Casimir bounds for spins 5/2 on a pair of butterflies linked at the wing tips

All 8 sites have spin s = 5/2. H = Σ J Sᵢ·Sⱼ over 12 bonds:
J = 2 on 1–3, 1–4, 2–3, 2–4, 3–7, 4–8, 5–7, 5–8, 6–7, 6–8
J = 1 on 1–2, 5–6
Bound E₀, the lowest of its 1,679,616 energies, by splitting H into solvable pieces.

Bounds are rounded outwards (lower ones down, upper ones up). Gaps, the slack and its shares come from the printed numbers.

If H is a sum of pieces, E₀ is at least the sum of their lowest eigenvalues. S(A) sums the spins on the sites A, so S(A)² = Σ s(s+1) + 2Σ Sᵢ·Sⱼ. Two such spins of sizes a and b, coupled to c (written a ⊗ b → c), have S(A)·S(B) = [c(c+1) − a(a+1) − b(b+1)]/2. Images are under the 16 symmetries generated by (5 6), (3 4)(7 8), (1 2) and (1 5)(2 6)(3 7)(4 8).

Minimizing each bond, E₀ ≥ −2×(5/2)×(5/2 + 1) − 10×2×(5/2)×(5/2 + 1) = −192.5. That would need S₁·S(2,3,4) = −3×8.75 = −26.25, below its minimum −21.25.

A star is a site with some of its neighbours. A linear program shares the couplings among stars:
  0.5 S₁·S(2,3,4) ≥ −0.5×(5/2)×(15/2 + 1) = −10.625; likewise S₂·S(1,3,4), S₅·S(6,7,8) and S₆·S(5,7,8)
  S₃·S(1,2,7) ≥ −(5/2)×(15/2 + 1) = −21.25; likewise S₄·S(1,2,8), S₇·S(3,5,6) and S₈·S(4,5,6)
  0.5 S₁·S(3,4) ≥ −0.5×(5/2)×(5 + 1) = −7.5; likewise S₂·S(3,4), S₅·S(7,8) and S₆·S(7,8)
Pairs in several pieces get their full J: 2×0.5 = 1 on 1–2; 1 + 2×0.5 = 2 on 1–3; 2×1 = 2 on 3–7 (and pairs equivalent by symmetry). So E₀ ≥ −4×10.625 − 4×21.25 − 4×7.5 = −157.5. No weights do better: ⟨Sᵢ·Sⱼ⟩ = −6.25 on 1–2, 3–7, 4–8, 5–6; −7.5 on 1–3, 1–4, 2–3, 2–4, 5–7, 5–8, 6–7, 6–8 obeys all such inequalities at this energy. But it makes S(1,2,3)² = 26.25 + 2×(−6.25 − 2×7.5) = −16.25, below its minimum 0.75.

Adding triangles:
  S₃·S(1,2,7) ≥ −(5/2)×(15/2 + 1) = −21.25; likewise S₄·S(1,2,8), S₇·S(3,5,6) and S₈·S(4,5,6)
  0.5 S₁·S(3,4) ≥ −0.5×(5/2)×(5 + 1) = −7.5; likewise S₂·S(3,4), S₅·S(7,8) and S₆·S(7,8)
  0.25 S(1,2,3)² ≥ 0.25×(1/2)×(3/2) = 0.1875; likewise S(1,2,4)², S(5,6,7)² and S(5,6,8)²
Pairs in several pieces get their full J: 2×0.5 = 1 on 1–2; 1 + 2×0.5 = 2 on 1–3; 2×1 = 2 on 3–7 (and pairs equivalent by symmetry). Subtract the squares' s(s+1) terms, 3×8.75 = 26.25. So E₀ ≥ −4×21.25 − 4×7.5 + 4×0.1875 − 26.25 = −140.5. Bicliques such as S(1,2)·S(3,4) gain nothing.

S(A)², S(B)² and S(A)·S(B) commute, so mixed pieces are solvable too, bonded or not:
  S(1,2)·S(3,4) + 0.5 S(1,2)² is least at 5 ⊗ 5 → 0: (−30) + 0.5×30 = −15 [2 images]
  S₃·S(1,2,7) ≥ −(5/2)×(15/2 + 1) = −21.25; likewise S₄·S(1,2,8), S₇·S(3,5,6) and S₈·S(4,5,6)
Pairs in several pieces get their full J: 2×1 = 2 on 1–3, 3–7 (and pairs equivalent by symmetry). Subtract the squares' s(s+1) terms, 2×8.75 = 17.5. So E₀ ≥ −2×15 − 4×21.25 − 17.5 = −132.5.

Any state's mean energy bounds E₀ from above. A collinear state with 3, 4, 5, 6 down frustrates 1–2, 5–6 and gives −10×12.5 + 2×6.25 = −112.5. In a coupled state Sᵢ acts as gᵢS(A) (projection theorem), with g = 1 at first. Joining A to B adds the energy K times the product S(A)·S(B), where K = Σ J gᵢgⱼ over the bonds between them:
  Align S(1,2,7) to 15/2: g = 1/3, inner bonds 1×6.25 = 6.25.
  Align S(4,5,6) to 15/2: g = 1/3, inner bonds 1×6.25 = 6.25.
  S(4,5,6) with S₈, 15/2 ⊗ 5/2 → 5: product (30 − 63.75 − 8.75)/2 = −21.25, K = 3×2×(1/3) = 2, energy −42.5; g scales by (63.75 − 21.25)/30 = 17/12 and −5/12.
  S₃ with S(4,5,6,8), 5/2 ⊗ 5 → 15/2: product (63.75 − 8.75 − 30)/2 = 12.5, K = 0, energy 0; g scales by (8.75 + 12.5)/63.75 = 1/3 and 2/3.
  S(1,2,7) with S(3,4,5,6,8), 15/2 ⊗ 15/2 → 0: product (0 − 63.75 − 63.75)/2 = −63.75, K = 3×2×(1/3)×(1/3) + 4×2×(17/54)×(1/3) = 122/81, energy −5185/54.
So E₀ ≤ 2×6.25 − 42.5 − 5185/54 = −6805/54, with S = 0.

method | certified E₀ | relative gap to −128.57
12 bonds | ≥ −192.50 | 50%
+ 32 stars | ≥ −157.50 | 23%
+ 4 triangles | ≥ −140.50 | 9.3%
+ 2 bicliques | ≥ −140.50 | 9.3%
6 pieces as above | ≥ −132.50 | 3.1%
SDP, ⟨O†O⟩ ≥ 0 for O linear in the spins (7 moments, <0.1 s) | ≥ −157.51 | 23%
SDP, O quadratic (67 moments, <0.1 s) | ≥ −128.70 | 0.10%
collinear | ≤ −112.50 | 12%
coupled | ≤ −126.01 | 2.0%
matrix-product state (34 multiplets kept, S = 0, 1 s) | ≤ −128.57 | 0

Uncertified ⟨Sᵢ·Sⱼ⟩, averaged over images, in the matrix-product state (coupled state in brackets): 6.25 (6.25) on 1–2, −7.18 (−6.89) on 1–3, −6.55 (−7.08) on 3–7. The last split's slack, −128.57 + 132.5 = 3.93, divides among its pieces by how far their means in that state (from unrounded correlations) exceed their minima:
piece | mean | minimum | share with images
S(1,2)·S(3,4) + 0.5 S(1,2)² | −13.714 | −15 | 65%
S₃·S(1,2,7) | −20.91 | −21.25 | 35%